Handy–Bessis bounds for the potential −r + 2r³ (three dimensions, ℓ = 0)

A particle in three dimensions has H = p² + V(r), with V = −r + 2r³ and ħ = 2m = 1. Its angular momentum is ℓ = 0. Bound the lowest level of this sector, E₀.

Bounds, including derived ones, are rounded outwards (lower ones down, upper ones up). Widths and widening factors come from the printed numbers.

The reduced radial function u obeys −u″ + Uu = Eu, with U = V, and vanishes at the origin like r. The lowest state has no node, so μₜ = ∫rᵗ Gu dr, with G = r, are the moments of a positive measure. For a test function Gh, (H − E)Gh = GR with
  R = −h″ − 2r⁻¹h′ + (2r³ − r − E)h.
At E = E₀, ∫GRu dr = 0. Taking h = rᵗ gives
  2μₜ₊₃ − μₜ₊₁ − Eμₜ − t(t + 1)μₜ₋₂ = 0
With μ₀ = 1, in terms of E, μ₁, μ₋₁ and μ₂,
  μ₃ = 0.5E + 0.5μ₁
  μ₄ = 0.5Eμ₁ + μ₋₁ + 0.5μ₂
  μ₅ = 3 + 0.25E + 0.25μ₁ + 0.5Eμ₂
  μ₆ = 0.25E² + 6μ₁ + 0.5Eμ₁ + 0.5μ₋₁ + 0.25μ₂

Their Hankel matrix must be positive, also when weighted by r⁻¹. For instance,
  μ₁μ₃ − μ₂² = 0.5Eμ₁ + 0.5μ₁² − μ₂² ≥ 0
  μ₂μ₄ − μ₃² = −0.25E² − 0.5Eμ₁ − 0.25μ₁² + 0.5Eμ₁μ₂ + 0.5μ₂² + μ₂μ₋₁ ≥ 0
Where that fails, some h has R > 0, which the integral above forbids at E₀. At E = 2.5,
  h = r³ − 13r + 19.5
  h′ = 3r² − 13
  h″ = 6r
  R = 2r⁶ − 27r⁴ + 36.5r³ + 13r² + r − 48.75 + 26r⁻¹
R is positive for r > 0, with minimum 1.0 at r ≈ 0.801. As h > 0 too, the local energy E + R/h exceeds E, and E₀ > 2.5 (Barta).
At E = 4.2,
  h = r⁵ + 10r⁴ − 80r³ + 160r² − 64r − 61.6
  h′ = 5r⁴ + 40r³ − 240r² + 320r − 64
  h″ = 20r³ + 120r² − 480r + 320
  R = 2r⁸ + 20r⁷ − 161r⁶ + 305.8r⁵ − 90r⁴ + 22.8r³ − 808r² + 1290.4r − 701.28 + 128r⁻¹
R is positive for r > 0, with minimum 2.3 at r ≈ 1.33. Here h changes sign at r ≈ 1.86. Kept only where h < 0, so that hR < 0, the test function is a trial state of energy below E, so E₀ < 4.2.
The table has the best bounds found as more moments are used, each with an exactly checked h. Diagonalization guides the search for E. The interval's width is relative to the first excitation energy in this sector, E₁ − E₀ ≈ 7.72.

moments up to | matrix size | E₀ | width | seconds
r⁴ | 3 | none | — | 0.08
r⁶ | 4 | ≥ 2.8 | — | 0.02
r⁸ | 5 | [3.20, 4.04] | 0.11 | 0.02
r¹⁰ | 6 | [3.62, 3.79] | 0.022 | 0.03
r¹² | 7 | [3.684, 3.717] | 0.0043 | 0.03
r¹⁴ | 8 | [3.689, 3.6967] | 0.0010 | 0.04
r¹⁶ | 9 | [3.69518, 3.6966] | 1.8×10⁻⁴ | 0.05
r²⁰ | 11 | [3.695388, 3.695428] | 5.2×10⁻⁶ | 0.08
r²⁴ | 13 | [3.69540069, 3.69540150] | 1.0×10⁻⁷ | 0.1

With moments up to r¹⁰: leaving out the matrix weighted by r⁻¹ widens the interval to [3.56, 3.79], by a factor of 1.4. Any positive factor may multiply both the measure and the test function, which changes the recursion. With moments up to r¹⁰, and factors scaled to the diagonalized state's size:

factor | E₀ | width
exp(−0.7r) | [3.668, 3.85] | 0.024
exp(−2r) | [3.59, 3.716] | 0.016
exp(−4r) | [3.650, 3.79] | 0.018
exp(−0.3r²) | [3.689, 3.739] | 0.0065
exp(−r²) | [3.69519, 3.6979] | 3.5×10⁻⁴
exp(−2r²) | [−51.8, 3.82] | 7.2

With the factor exp(−r²),
  R = −h″ + (4r − 2r⁻¹)h′ + (2r³ − 4r² − r + 6 − E)h
  2μₜ₊₃ − 4μₜ₊₂ − μₜ₊₁ + [2(2t + 3) − E]μₜ − t(t + 1)μₜ₋₂ = 0
At E = 3.66,
  h = r⁵ − 6r⁴ + 30r² − r + 83
  h′ = 5r⁴ − 24r³ + 60r − 1
  h″ = 20r³ − 72r² + 60
  R = 2r⁸ − 16r⁷ + 23r⁶ + 88.34r⁵ − 232.04r⁴ + 110r³ + 99.2r² − 89.34r + 14.22 + 2r⁻¹
R is positive for r > 0, with minimum 0.21 at r ≈ 1.19. Also h > 0, so E₀ > 3.66.
At E = 3.9,
  h = r³ − 2.6r² − 0.2r − 5
  h′ = 3r² − 5.2r − 0.2
  h″ = 6r − 5.2
  R = 2r⁶ − 9.2r⁵ + 9r⁴ + 7.5r³ − 6.06r² − 8.22r + 5.1 + 0.4r⁻¹
R is positive for r > 0, with minimum 0.17 at r ≈ 0.825. Here h changes sign at r ≈ 3.16, so E₀ < 3.9.

moments up to | E₀ with this factor | width | seconds
r⁴ | none | — | 0.1
r⁶ | [3.43, 3.84] | 0.053 | 0.02
r⁸ | [3.669, 3.702] | 0.0043 | 0.03
r¹⁰ | [3.69519, 3.6979] | 3.5×10⁻⁴ | 0.03
r¹² | [3.69525, 3.695432] | 2.4×10⁻⁵ | 0.04
r¹⁴ | [3.6953979, 3.695414] | 2.1×10⁻⁶ | 0.05
r¹⁶ | [3.69540086, 3.6954019] | 1.3×10⁻⁷ | 0.06

Together, these bounds put E₀ in [3.69540086, 3.69540150]. E₀ is concave in the coefficient of r³ in V, with slope ⟨r³⟩. The same method gives E₀ ≥ 3.4882284 at 1.8 and E₀ ≥ 3.8893504 at 2.2. The chords to E₀ ≤ 3.69540150 at 2 put ⟨r³⟩ in [0.969, 1.036], and diagonalization gives 1.001.

Perturbation theory about the Coulomb potential −4/r, whose lowest state is r exp(−2r), multiplies that state by 1 + h₁ + h₂ + …, with
  h₁ = (96r − 9r² − 10r³ − 6r⁴)/48
  h₂ = (495243r² − 78414r³ − 61530r⁴ − 19152r⁵ + 23744r⁶ + 9024r⁷ + 2016r⁸)/258048
Its partial sums, of the terms as rounded, compare with the best bounds on E₀ as follows.

order | energy term | sum | (sum − nearer bound)/(E₁ − E₀)
0 and 1 | 41/8 ≈ 5.13 | 5.13 | 0.19
2 | −7199/2048 ≈ −3.52 | 1.61 | −0.27
3 | ≈ 29.15 | 30.76 | 3.5
4 | ≈ −943.42 | −912.66 | −120

Let E* be the lowest level for ℓ = 1. With test functions r² exp(−r²) h,
  R = −h″ + (4r − 4r⁻¹)h′ + (2r³ − 4r² − r + 10 − E)h
  2μₜ₊₃ − 4μₜ₊₂ − μₜ₊₁ + [2(2t + 5) − E]μₜ − t(t + 3)μₜ₋₂ = 0
  μ₃ = −5 + 0.5E + 0.5μ₁ + 2μ₂
  μ₄ = −10 + E − 6μ₁ + 0.5Eμ₁ + 2μ₋₁ + 4.5μ₂
  μ₅ = −17.5 + 2.25E − 11.75μ₁ + Eμ₁ + 4μ₋₁ + μ₂ + 0.5Eμ₂
At E = 6.5,
  h = r³ + 200r² − 60r + 1000
  h′ = 3r² + 400r − 60
  h″ = 6r + 400
  R = 2r⁶ + 396r⁵ − 921r⁴ + 2055.5r³ − 1640r² − 1468r + 1500 + 240r⁻¹
R is positive for r > 0, with minimum 150 at r ≈ 1.07. Also h > 0, so E* > 6.5.
At E = 7.2,
  h = r³ − 2.4r² − 0.1r − 5.5
  h′ = 3r² − 4.8r − 0.1
  h″ = 6r − 4.8
  R = 2r⁶ − 8.8r⁵ + 8.4r⁴ + 6.6r³ − 3.82r² − 13.18r + 8.6 + 0.4r⁻¹
R is positive for r > 0, with minimum 0.20 at r ≈ 0.990. Here h changes sign at r ≈ 3.03, so E* < 7.2.
Moments up to r¹⁶ put E* in [7.0766332, 7.07663460], and E* − E₀ in [3.38123170, 3.38123374].